Handy–Bessis bounds for the potential x⁴ − x on x > 0

A particle is held in x > 0 by a hard wall, where ψ = 0. It has H = p² + V, with V = x⁴ − x and ħ = 2m = 1. Bound the lowest level, E₀.

Bounds, including derived ones, are rounded outwards (lower ones down, upper ones up). Widths come from the printed numbers.

The lowest state has no node, so μₜ = ∫xᵗψ dx are the moments of a positive measure. For a test function h, (H − E)h = R with
  R = −h″ + (x⁴ − x − E)h.
At E = E₀, ∫Rψ dx = −σh(0), where σ = |ψ′| at x = 0. Taking h = xᵗ gives
  μₜ₊₄ − μₜ₊₁ − Eμₜ − t(t − 1)μₜ₋₂ + σδₜ₀ = 0
With μ₀ = 1, in terms of E, μ₁, μ₂, μ₃ and μ₄,
  σ = E + μ₁ − μ₄
  μ₅ = Eμ₁ + μ₂
  μ₆ = 2 + Eμ₂ + μ₃
  μ₇ = 6μ₁ + Eμ₃ + μ₄

Their Hankel matrix must be positive, also when weighted by x. For instance,
  μ₃μ₅ − μ₄² = Eμ₁μ₃ + μ₂μ₃ − μ₄² ≥ 0
  μ₄μ₆ − μ₅² = 2μ₄ − E²μ₁² − 2Eμ₁μ₂ − μ₂² + Eμ₂μ₄ + μ₃μ₄ ≥ 0
Where that fails, some h has R > 0 and is not negative at a wall, which the integral above forbids at E₀. At E = 2,
  h = x⁴ − 2x³ − 5x² + 10.6x + 0.1
  h″ = 12x² − 12x − 10
  R = x⁸ − 2x⁷ − 5x⁶ + 9.6x⁵ + 0.1x⁴ + 9x³ − 12.6x² − 9.3x + 9.8
R is positive for x > 0, with minimum 0.33 at x ≈ 0.892. As h > 0 too, the local energy E + R/h exceeds E, and E₀ > 2 (Barta).
At E = 3.3,
  h = x⁶ − 27x⁴ + 70x³ − 28.6x² − 39.6x + 0.1
  h″ = 30x⁴ − 324x² + 420x − 57.2
  R = x¹⁰ − 27x⁸ + 69x⁷ − 31.9x⁶ − 12.6x⁵ − 10.8x⁴ − 202.4x³ + 457.98x² − 289.42x + 56.87
R is positive for x > 0, with minimum 0.12 at x ≈ 0.473. Here h(0) = 0.1, and h changes sign at x ≈ 0.00252 and 2.12. Kept only where h < 0, so that hR < 0, the test function is a trial state of energy below E, so E₀ < 3.3.
The table has the best bounds found as more moments are used, each with an exactly checked h. Diagonalization guides the search for E. The interval's width is relative to the first excitation energy, E₁ − E₀ ≈ 7.62.

moments up to | matrix size | E₀ | width | seconds
x⁴ | 3 | ≥ −0.5 | — | 0.02
x⁶ | 4 | ≥ −0.5 | — | 0.02
x⁸ | 5 | ≥ 2.3 | — | 0.03
x¹⁰ | 6 | [2.3, 3.16] | 0.11 | 0.03
x¹² | 7 | [2.85, 3.05] | 0.026 | 0.04
x¹⁴ | 8 | [2.873, 2.913] | 0.0052 | 0.05
x¹⁶ | 9 | [2.8985, 2.907] | 0.0011 | 0.06
x²⁰ | 11 | [2.90088, 2.90115] | 3.5×10⁻⁵ | 0.09
x²⁴ | 13 | [2.9009765, 2.9009846] | 1.1×10⁻⁶ | 0.1
x²⁸ | 15 | [2.90097980, 2.90098005] | 3.3×10⁻⁸ | 0.2

With moments up to x¹⁰: without the matrix weighted by x, only E₀ ≥ 0.6 is found. Any positive factor may multiply both the measure and the test function, which changes the recursion. With moments up to x¹⁰, and factors scaled to the diagonalized state's size:

factor | E₀ | width
exp(−0.7x) | [2.56, 3.17] | 0.080
exp(−2x) | [2.73, 3.8] | 0.14
exp(−4x) | [2.3, 3.28] | 0.13
exp(−0.3x²) | [2.76, 3.05] | 0.038
exp(−0.8x²) | [2.84, 2.97] | 0.017
exp(−2x²) | [−5.6, 3.8] | 1.2

With the factor exp(−0.8x²),
  R = −h″ + 3.2xh′ + (x⁴ − 2.56x² − x + 1.6 − E)h
  μₜ₊₄ − 2.56μₜ₊₂ − μₜ₊₁ + [1.6(2t + 1) − E]μₜ − t(t − 1)μₜ₋₂ + σδₜ₀ = 0
At E = 2.82,
  h = x⁶ − 4.7x⁵ + 4x⁴ + 2.6x³ − 0.4x² + 14.4x + 0.03
  h′ = 6x⁵ − 23.5x⁴ + 16x³ + 7.8x² − 0.8x + 14.4
  h″ = 30x⁴ − 94x³ + 48x² + 15.6x − 0.8
  R = x¹⁰ − 4.7x⁹ + 1.44x⁸ + 13.632x⁷ + 12.04x⁶ − 65.722x⁵ + 14.774x⁴ + 79.324x³ − 64.5488x² + 12.882x + 0.7634
R is positive for x > 0, with minimum 0.097 at x ≈ 0.558. Also h > 0, so E₀ > 2.82.
At E = 3.1,
  h = x⁴ − 1.8x³ − 0.1x² − 3.2x + 0.002
  h′ = 4x³ − 5.4x² − 0.2x − 3.2
  h″ = 12x² − 10.8x − 0.2
  R = x⁸ − 1.8x⁷ − 2.66x⁶ + 0.408x⁵ + 13.358x⁴ − 6.288x³ − 9.29512x² + 5.358x + 0.197
R is positive for x > 0, with minimum 0.011 at x ≈ 0.816. Here h(0) = 0.002, and h changes sign at x ≈ 6.25×10⁻⁴ and 2.40, so E₀ < 3.1.

moments up to | E₀ with this factor | width | seconds
x⁴ | ≥ −1.3 | — | 0.02
x⁶ | ≥ 1.5 | — | 0.1
x⁸ | [2.3, 3.07] | 0.10 | 0.03
x¹⁰ | [2.84, 2.97] | 0.017 | 0.04
x¹² | [2.8961, 2.913] | 0.0022 | 0.05
x¹⁴ | [2.8988, 2.90148] | 3.5×10⁻⁴ | 0.05
x¹⁶ | [2.900938, 2.90130] | 4.8×10⁻⁵ | 0.07
x²⁰ | [2.9009781, 2.9009844] | 8.3×10⁻⁷ | 0.1
x²⁴ | [2.90097985, 2.90097997] | 1.6×10⁻⁸ | 0.1

Let E* be the lowest level for V = x⁴ − 0.5x. With test functions exp(−0.8x²) h,
  R = −h″ + 3.2xh′ + (x⁴ − 2.56x² − 0.5x + 1.6 − E)h
  μₜ₊₄ − 2.56μₜ₊₂ − 0.5μₜ₊₁ + [1.6(2t + 1) − E]μₜ − t(t − 1)μₜ₋₂ + σδₜ₀ = 0
  σ = −1.6 + E + 0.5μ₁ + 2.56μ₂ − μ₄
  μ₅ = −4.8μ₁ + Eμ₁ + 0.5μ₂ + 2.56μ₃
  μ₆ = 2 − 8μ₂ + Eμ₂ + 0.5μ₃ + 2.56μ₄
At E = 3.3,
  h = x⁶ − 4.7x⁵ + 4x⁴ + 2x³ − 0.1x² + 16.5x + 0.01
  h′ = 6x⁵ − 23.5x⁴ + 16x³ + 6x² − 0.2x + 16.5
  h″ = 30x⁴ − 94x³ + 48x² + 12x − 0.2
  R = x¹⁰ − 4.7x⁹ + 1.44x⁸ + 13.532x⁷ + 9.51x⁶ − 57.83x⁵ + 13.666x⁴ + 67.61x³ − 56.7456x² + 12.745x + 0.183
R is positive for x > 0, with minimum 0.042 at x ≈ 1.22. Also h > 0, so E* > 3.3.
At E = 3.6,
  h = x⁴ − 1.5x³ − 0.4x² − 4x + 0.02
  h′ = 4x³ − 4.5x² − 0.8x − 4
  h″ = 12x² − 9x − 0.8
  R = x⁸ − 1.5x⁷ − 2.96x⁶ − 0.66x⁵ + 12.594x⁴ − 0.96x³ − 11.8112x² + 4.19x + 0.76
R is positive for x > 0, with minimum 0.055 at x ≈ 0.747. Here h(0) = 0.02, and h changes sign at x ≈ 0.00500 and 2.38, so E* < 3.6.
Moments up to x²⁴ put E* in [3.35429143, 3.35429152], and E* − E₀ in [0.45331146, 0.45331167].